Ground-state bootstrap of a circuit of four Josephson junctions on three islands

Superconducting islands 1, 2 and 3 and the ground, 0, are joined by the junctions 1–0 (area 0.5), 2–0, 2–3 (flux phase π) and 3–0. A junction of the default area, 1, has capacitance C and Josephson energy 1, in units of e²/2C. A further capacitance 0.5C joins each of 1–2 and 2–3. H = 4nᵀc⁻¹n + V, where c is the capacitance matrix in units of C, nⱼ = −i ∂/∂φⱼ counts Cooper pairs, with no cut-off, and
  V = −0.5 cos φ₁ − cos φ₂ − cos φ₃ + cos(φ₂ − φ₃).
Bound the ground energy E₀ on both sides.

Bounds, including derived ones, are rounded outwards (lower ones down, upper ones up). Gaps and growth factors come from the printed numbers.

Here c = [1, −0.5, 0; −0.5, 3, −1.5; 0, −1.5, 2.5], so the charging energy is (168n₁² + 80n₁n₂ + 48n₁n₃ + 80n₂² + 96n₂n₃ + 88n₃²)/37. The ground state is invariant under (φ₁, φ₂, φ₃) → (−φ₁, −φ₂, −φ₃). For an angle θ, write i[H, θ] = 2κm with [θ, m] = i, and V′ = i[m, V]. The stationarity of m sin tθ is the recursion 2κt⟨m cos tθ m⟩ = ⟨V′ sin tθ⟩ − ½κt³⟨cos tθ⟩. For instance, at t = 1:
  θ = φ₁: κ = 168/37, m = (21n₁ + 5n₂ + 3n₃)/21, V′ = (21 sin φ₁ + 10 sin φ₂ + 6 sin φ₃ − 4 sin(φ₂ − φ₃))/42
    ⟨m cos θ m⟩ = (777 − 7056⟨cos φ₁⟩ − 777⟨cos 2φ₁⟩ − 370⟨cos(φ₁ + φ₂)⟩ − 222⟨cos(φ₁ + φ₃)⟩ + 222⟨cos(φ₁ − φ₃)⟩ + 370⟨cos(φ₁ − φ₂)⟩ + 148⟨cos(φ₁ + φ₂ − φ₃)⟩ − 148⟨cos(φ₁ − φ₂ + φ₃)⟩)/28224
  θ = φ₂: κ = 80/37, m = 0.5n₁ + n₂ + 0.6n₃, V′ = 0.25 sin φ₁ + sin φ₂ + 0.6 sin φ₃ − 0.4 sin(φ₂ − φ₃)
    ⟨m cos θ m⟩ = (740 − 1600⟨cos φ₂⟩ − 296⟨cos φ₃⟩ − 185⟨cos(φ₁ + φ₂)⟩ + 185⟨cos(φ₁ − φ₂)⟩ − 740⟨cos 2φ₂⟩ − 444⟨cos(φ₂ + φ₃)⟩ + 444⟨cos(φ₂ − φ₃)⟩ + 296⟨cos(2φ₂ − φ₃)⟩)/6400

For a real periodic F, H is the local energy ε = (H exp F)/exp F plus a positive form in the operators ∂ⱼ − ∂ⱼF. Take
  F = 0.1 cos φ₁ + 0.29 cos φ₂ + 0.27 cos φ₃ − 0.3 cos(φ₂ − φ₃)
  ∂₁F = −0.1 sin φ₁
  ∂₂F = −0.29 sin φ₂ + 0.3 sin(φ₂ − φ₃)
  ∂₃F = −0.27 sin φ₃ − 0.3 sin(φ₂ − φ₃)
  ε = (−26629 − 4250 cos φ₁ − 26400 cos φ₂ − 26140 cos φ₃ + 2100 cos 2φ₁ + 2900 cos(φ₁ + φ₂) + 1620 cos(φ₁ + φ₃) − 1620 cos(φ₁ − φ₃) − 2900 cos(φ₁ − φ₂) + 8410 cos 2φ₂ + 9396 cos(φ₂ + φ₃) + 29104 cos(φ₂ − φ₃) + 8019 cos 2φ₃ − 1200 cos(φ₁ + φ₂ − φ₃) + 1200 cos(φ₁ − φ₂ + φ₃) − 6960 cos(2φ₂ − φ₃) − 8100 cos(φ₂ − 2φ₃) + 8100 cos(2φ₂ − 2φ₃))/92500
A sum of squares proves ε ≥ −0.67, so E₀ ≥ −0.67.

At level L, an operator O combines products of up to L of V's exponentials, and of up to L − 1 with one nⱼ. Every state has ⟨O†O⟩ ≥ 0, and the ground state is stationary and has ⟨O†[H, O]⟩ ≥ 0 too. The least and greatest ⟨H⟩ that they allow bound E₀, by exactly checked semidefinite duals. The gap is from the lower bound to the best trial energy, relative to the energy gained from V, −E₀ ≈ 0.466.

L | operators | lower, from ⟨O†O⟩ alone | lower | upper | gap | seconds
1 | 12 | −0.679 | −0.522 | none | 0.12 | 0.1
2 | 62 | −0.4699 | −0.46612 | 1.649 | 7.3×10⁻⁴ | 7

Trial states give E₀ ≤ −0.325 (a product state) and E₀ ≤ −0.46578 (all |nⱼ| ≤ 9). The bootstrap's upper bound can't pass about 0.71, the ground energy with n shifted by (0.5, 0, 0.5), whose commutators are the same. With constraints left out at level 2:

restriction | lower | distance from the best trial energy grows by
no exponential multiplies an nⱼ | −0.4746 | ×26
only multiples of one term's angle | −0.46667 | ×2.6
no product of two exponentials | −0.4727 | ×20
no new operator uses φ₂ | −0.4738 | ×24
no new operator uses φ₃ | −0.4731 | ×22

The constraints bound other means too. The last two columns are uncertified.

mean of | certified at level 2, with ⟨H⟩ ≤ the trial energy | an optimum of ⟨O†O⟩ ≥ 0 at level 1 | product state
cos φ₁ | [0.1091, 0.1112] | 0.21 | 0.11
cos φ₂ | [0.225, 0.239] | 0.30 | 0.31
cos(φ₂ − φ₃) | [−0.275, −0.260] | −0.33 | 0.084
cos φ₃ | [0.195, 0.207] | 0.27 | 0.27
n₁² | [0.00604, 0.00634] | 0.012 | 0.0060
n₁n₂ | [−0.00042, −0.00015] | −0.0045 | 0 within 10⁻⁴
n₃² | [0.0803, 0.0851] | 0.086 | 0.038

O = −0.8 sin φ₂ + 0.6 sin φ₃ − sin(φ₂ − φ₃) has zero mean, ⟨O[H, O]⟩ ≤ 2.469 and ⟨O²⟩ ≥ 1.531, so E₁ − E₀ ≤ 1.613 (diagonalization gives 1.541). With a flux phase of 0 on junction 2–3 instead, level 2 and a trial state put E₀ in [−0.8624, −0.8606], lower by at least 0.394. Second-order perturbation theory gives −0.726, which is provably too low.